Sturmian bounds for H₅⁴⁺ as a trigonal bipyramid

Nuclei 1–3 (charge 1) are at height z = 0, 2.4 from the z axis, at azimuths 0°, 120° and 240°; nucleus 4 (charge 1) is at (0,0,4.8); nucleus 5 (charge 1) is at (0,0,−4.8). They are held fixed. An electron in ℝ³, at distances r₁, …, r₅ from them, has H = −½Δ − 1/r₁ − … − 1/r₅ in atomic units. We enclose its ground energy E.

Bounds are rounded outwards (lower ones down, upper ones up), and the ratios Mv/v up for E's lower bound and down for its upper one. Gaps and percentages of −E come from the printed bounds.

The point group D₃h makes the sites within {1–3} and {4,5} equivalent. The table gives the distances Rᵢⱼ, the potential of the other charges Zⱼ, and ⟨H⟩ (rounded up) in each nucleus's own 1s orbital. Distances, overlaps and matrices are shown rounded, but used unrounded.
site | to 1 | to 2 | to 3 | to 4 | to 5 | Σ Zⱼ/Rᵢⱼ | 1s energy
1 | 0 | 4.16 | 4.16 | 5.37 | 5.37 | 0.854 | −1.35
4 | 5.37 | 5.37 | 5.37 | 0 | 9.6 | 0.663 | −1.16
Site 1 gives E ≤ −1.35, and merging all 5 units of charge gives E ≥ −12.5.

In the inner product of −½Δ + k²/2, k/rᵢ = Σₙ Pᵢₙ/n, where Pᵢₙ projects on the n² Sturmians of shell n about site i (hydrogen orbitals, all with exponent k). So H ≥ −k²/2 exactly when K = Σ ZᵢPᵢₙ/n is at most k (Birman–Schwinger). Past shell N, replacing 1/n by 1/(N+1) raises K and gives a lower bound on E, while replacing it by 0 gives an upper bound. As Σₙ Pᵢₙ = 1, either leaves a finite matrix.

For N = 1, K ≤ 2.5 + ½Σ ZᵢPᵢ₁, and that sum's nonzero eigenvalues are those of Mᵢⱼ = S(Rᵢⱼ)Zⱼ, with the overlap S(R) = (1+kR)e^(−kR). For a positive v, the top one lies between the least and greatest (Mv)ᵢ/vᵢ (Collatz–Wielandt). At k = 3.05, S(4.16) = 4.3×10⁻⁵ and the rest are under 0.0005. With v = 1 the greatest ratio is 1.001. So K ≤ 2.5 + 1.001/2 ≤ 3.05, and E ≥ −4.65125.
For the upper bound, K ≥ Σ ZᵢPᵢ₁. At k = 1.1, S(4.16) = 0.058, S(5.37) = 0.019 and the rest are under 0.0005. With v = 1 on {1–3} alone the least ratio is 1.115. So K reaches 1.115 ≥ 1.1, and E ≤ −0.605.

For N = 2, K ≤ 5/3 + Σ Zᵢ(2Pᵢ₁/3 + Pᵢ₂/6). The ground state is positive, hence symmetric, which leaves 6 functions: the 1s, the 2s and the 2p that points away from the centroid, each summed over equivalent sites and divided by the root of their number. With w = kR, overlaps along a bond are e^(−w) times −2w²/3 (1s, 2s), 1+w−2w²/3+w³/3 (2s, 2s), 2w(1+w)/3 (1s, facing 2p), w(1+w−w²)/3 (2s, facing 2p), 1+w−w³/3 (parallel 2pσ) and 1+w+w²/3 (2pπ). At k = 2.35, let G be the Gram matrix, and d be 2.35 − 5/3 divided by 2Zᵢ/3 or Zᵢ/6. Then G ≤ diag(d) proves K ≤ k.
G | 1s on 1–3 | 2s on 1–3 | 2p on 1–3 | 1s on 4,5 | 2s on 4,5 | 2p on 4,5 | d
1s on 1–3 | 1.001 | −0.007 | −0.007 | 0.0001 | −0.001 | −0.001 | 1.025
2s on 1–3 | −0.007 | 1.030 | 0.027 | −0.001 | 0.005 | 0.004 | 4.1
2p on 1–3 | −0.007 | 0.027 | 1.027 | −0.0004 | 0.002 | 0.002 | 4.1
1s on 4,5 | 0.0001 | −0.001 | −0.0004 | 1.000 | 0.000 | 0.000 | 1.025
2s on 4,5 | −0.001 | 0.005 | 0.002 | 0.000 | 1.000 | 6×10⁻⁷ | 4.1
2p on 4,5 | −0.001 | 0.004 | 0.002 | 0.000 | 6×10⁻⁷ | 1.000 | 4.1
diag(d) − G has the positive pivots 0.0238, 3.07, 3.07, 0.0250, 3.10 and 3.10, so E ≥ −2.76125.

More shells, with k tuned, give these bounds in interval arithmetic. Only functions invariant under D₃h are needed, as the ground state is positive.
N | functions | tail 5/(N+1) | lower | upper | gap/(−E) | time
1 | 2 | 5/2 | −4.51 | −0.62 | 266% | 30 ms
2 | 6 | 5/3 | −2.73 | −0.77 | 134% | 30 ms
3 | 13 | 5/4 | −2.02 | −1.01 | 69% | 30 ms
4 | 24 | 1 | −1.69 | −1.20 | 34% | 30 ms
6 | 61 | 5/7 | −1.51 | −1.40 | 7.5% | 40 ms
8 | 124 | 5/9 | −1.481 | −1.439 | 2.9% | 70 ms
12 | 353 | 5/13 | −1.469 | −1.456 | 0.89% | 0.3 s
16 | 765 | 5/17 | −1.4657 | −1.4599 | 0.40% | 1.6 s
20 | 1413 | 5/21 | −1.4647 | −1.4614 | 0.23% | 5.5 s
From N = 12 to 20 the gap falls like N^−2.7. The upper bound passes site 1's −1.35 by N = 6. An uncertified Ritz calculation in 251 Gaussians gives −1.4634.

A cut only misprices the weight beyond it. Here, uncertified, are the N = 20 trial state's weights ⟨Pᵢₙ⟩ in percent, the Gaussians' ⟨1/rᵢ⟩ = −∂E/∂Zᵢ, and the same derivative of the N = 2 lower bound.
site | n=1 | 2 | 3 | 4 | 5 | 6 | 7 | n>7 | ⟨1/rᵢ⟩ | at N=2
1 | 21.5 | 15.4 | 18.4 | 20.9 | 12.1 | 3.4 | 2.9 | 5.4 | 0.475 | 1.29
4 | 0.3 | 0.9 | 4.2 | 14.9 | 29.7 | 27.1 | 8.1 | 14.8 | 0.200 | 0.782
So ⟨−½Δ⟩ ≈ −1.463 + 3×0.475 + 2×0.200 ≈ 0.36. Cutting only some sites from 16 shells to 2 drops the lower bound from −1.466 to −2.135 for {1–3} (46% of −E) and −1.934 for {4,5} (32%).

Taking one nucleus away, with the others fixed, releases its repulsion less the rise in E:
removed | N | new E | repulsion lost | net energy released
1 | 13 | [−1.174, −1.162] | [0.8538, 0.8539] | [0.551, 0.567]
4 | 15 | [−1.2726, −1.2672] | [0.6631, 0.6632] | [0.4656, 0.4744]
Losing nucleus 1 provably releases most among these.